Bounds on the magnetization curve of the spin-1 Heisenberg antiferromagnet on a six-coordinated trigonal net, J = (1/2, 1, 1)

Spins 1 sit on an infinite six-coordinated trigonal net. Its 3D cell has three sites (A1 to A3), and A3(0,0,−1) is A3 shifted by (0,0,−1) cells. Each cell's nine bonds form three symmetry classes:
class 1, J₁ = 1/2: A1–A2, A1–A3, A2–A3(0,0,−1) (making chains)
class 2, J₂ = 1: A1–A2(0,−1,0), A1–A3(1,0,0), A2–A3(1,1,0) (making triangles)
class 3, J₃ = 1: A1–A2(0,0,1), A1–A3(0,0,−1), A2–A3 (making chains)
H = Σ J Sᵢ·Sⱼ − h Σ Sᶻᵢ counts each bond once, with ħ = 1. Bound the ground-state energy per site e at every h ≥ 0, and the field h* at which all spins become polarized.

Decimal bounds and ranges are rounded outwards (lower ends down, upper ends up), the cone's coefficient of sin²θ up and its highest h down. Gaps and the trial energy's size come from the rounded bounds.

Let c₁, c₂, c₃ be the mean of ⟨S·S⟩ over each class, and m that of ⟨Sᶻ⟩. Then e = (1/2)c₁ + c₂ + c₃ − hm. A piece with total spin T has Tᶻ ≤ T, so any rising line under its levels, plotted against T, is an operator inequality in Tᶻ. Averaged over the piece's symmetry copies, it holds for these means in any state. S₁, S₂, … are a piece's spins as listed, and a sum of spins shares its letter with its quantum number.

The bond A1–A2 has levels −2, −1, 1 at T = 0, 1, 2, so c₁ ≥ max[−2, 2m − 2, 4m − 3].
The bond A1–A2(0,−1,0) likewise gives c₂ ≥ max[−2, 2m − 2, 4m − 3].
The bond A1–A2(0,0,1) likewise gives c₃ ≥ max[−2, 2m − 2, 4m − 3].
(a) On the triangle {A1, A2(0,−1,0), A3(1,0,0)}, T = S₁+S₂+S₃ gives S₁·S₂ + S₁·S₃ + S₂·S₃ = (1/2)T(T+1) − 3. Its lowest level for each T is −3, −2, 0, 3 at T = 0, 1, 2, 3, and Tᶻ averages to 3m. So
  3c₂ ≥ max[−3, 3m − 3, 6m − 4, 9m − 6].
(b) The triangle {A1, A2, A3} has the levels of (a), and Tᶻ averages to 3m. So
  2c₁ + c₃ ≥ max[−3, 3m − 3, 6m − 4, 9m − 6].
(c) On the 5-site piece {A1, A2(0,0,1), A3(0,0,−1), A2(0,−1,0), A3(1,0,0)}, K = S₄+S₅, L = S₂+S₃+K and T = S₁+L give 2S₁·L + S₄·S₅ = T(T+1) − L(L+1) + (1/2)K(K+1) − 4. Its lowest level for each T is −6, −8, −9, −9, −1, 9 at T = 0, 1, 2, 3, 4, 5, and Tᶻ averages to 5m. So
  5c₂ + 4c₃ ≥ max[−9, 40m − 33, 50m − 41].

Minimizing e under these, with c₁ ≤ 1, c₂ ≤ 1, c₃ ≤ 1 and |m| ≤ 1, gives a broken line:
h | optimal c₁, c₂, c₃ | optimal m | e ≥
0 to 13/16 | −1, −1, −1 | 0 | −5/2
13/16 to 13/4 | −9/26, −9/13, −18/13 | 4/13 | −9/4 − (4/13)h
13/4 to 5 | −1/3, −2/3, −4/3 | 1/3 | −13/6 − (1/3)h
5 to 13/2 | 0, −1/3, −1 | 1/2 | −4/3 − (1/2)h
13/2 to 33/4 | 1/6, 0, −1/3 | 2/3 | −1/4 − (2/3)h
above 33/4 | 1, 1, 1 | 1 | 5/2 − h
As e is concave in h, and its slope is at least −1, only the corners need proof, each by a positive combination of the inequalities. For example:
  h = 0: e = (1/16)c₂ + (1/4)(2c₁ + c₃) + (3/16)(5c₂ + 4c₃) ≥ −1/16 − 3/4 − 27/16 = −5/2
  h = 5: e = (3/4)(c₃ − 2m) + (c₂ − 2m) + (1/4)(2c₁ + c₃ − 6m) ≥ −3/2 − 4/3 − 1 = −23/6
  h = 33/4: e = (3/4)(c₃ − 4m) + (c₂ − 3m) + (1/4)(2c₁ + c₃ − 9m) ≥ −9/4 − 2 − 3/2 = −23/4

Trial states give upper bounds. In the cone state the spins have azimuth 0° at A1, 95° at A2, 260° at A3, advancing by 220°, 215° and 70° per cell along the axes, and one polar angle θ. So e ≤ −1.5302 sin²θ + (5/2) cos²θ − h cos θ, which is least at cos θ ≈ 0.1241 h, up to 1.
State 1 has all spins up: c₁ = 1, c₂ = 1, c₃ = 1 and m = 1, so e ≤ 5/2 − h.

The pieces are added one at a time below. Gaps are relative to 1.530, the size of the trial energy at h = 0. The last column is what the inequalities allow once e is at most the trial energy, before that is rounded.
h | e ≥ from bonds | with (a) | with (b) | with (c) | e ≤ | gap | m over its saturated value
0 | −5.000 | −4.000 | −3.250 | −2.500 | −1.530 (cone) | 63% | ≤ 0.47
2 | −5.000 | −4.000 | −3.250 | −2.866 | −1.778 (cone) | 71% | ≤ 0.63
4 | −5.000 | −4.000 | −3.500 | −3.500 | −2.522 (cone) | 64% | ≤ 0.76
6 | −5.500 | −4.834 | −4.334 | −4.334 | −3.763 (cone) | 37% | 0.24 to 0.89
8 | −6.500 | −5.834 | −5.584 | −5.584 | −5.500 (cone) | 5.5% | 0.61 to 1.00

Above h = 33/4 the lower bound equals the polarized state's energy, so h* ≤ 33/4. The cone is lower than that state up to h = 8.060. So 8.060 ≤ h* ≤ 8.250.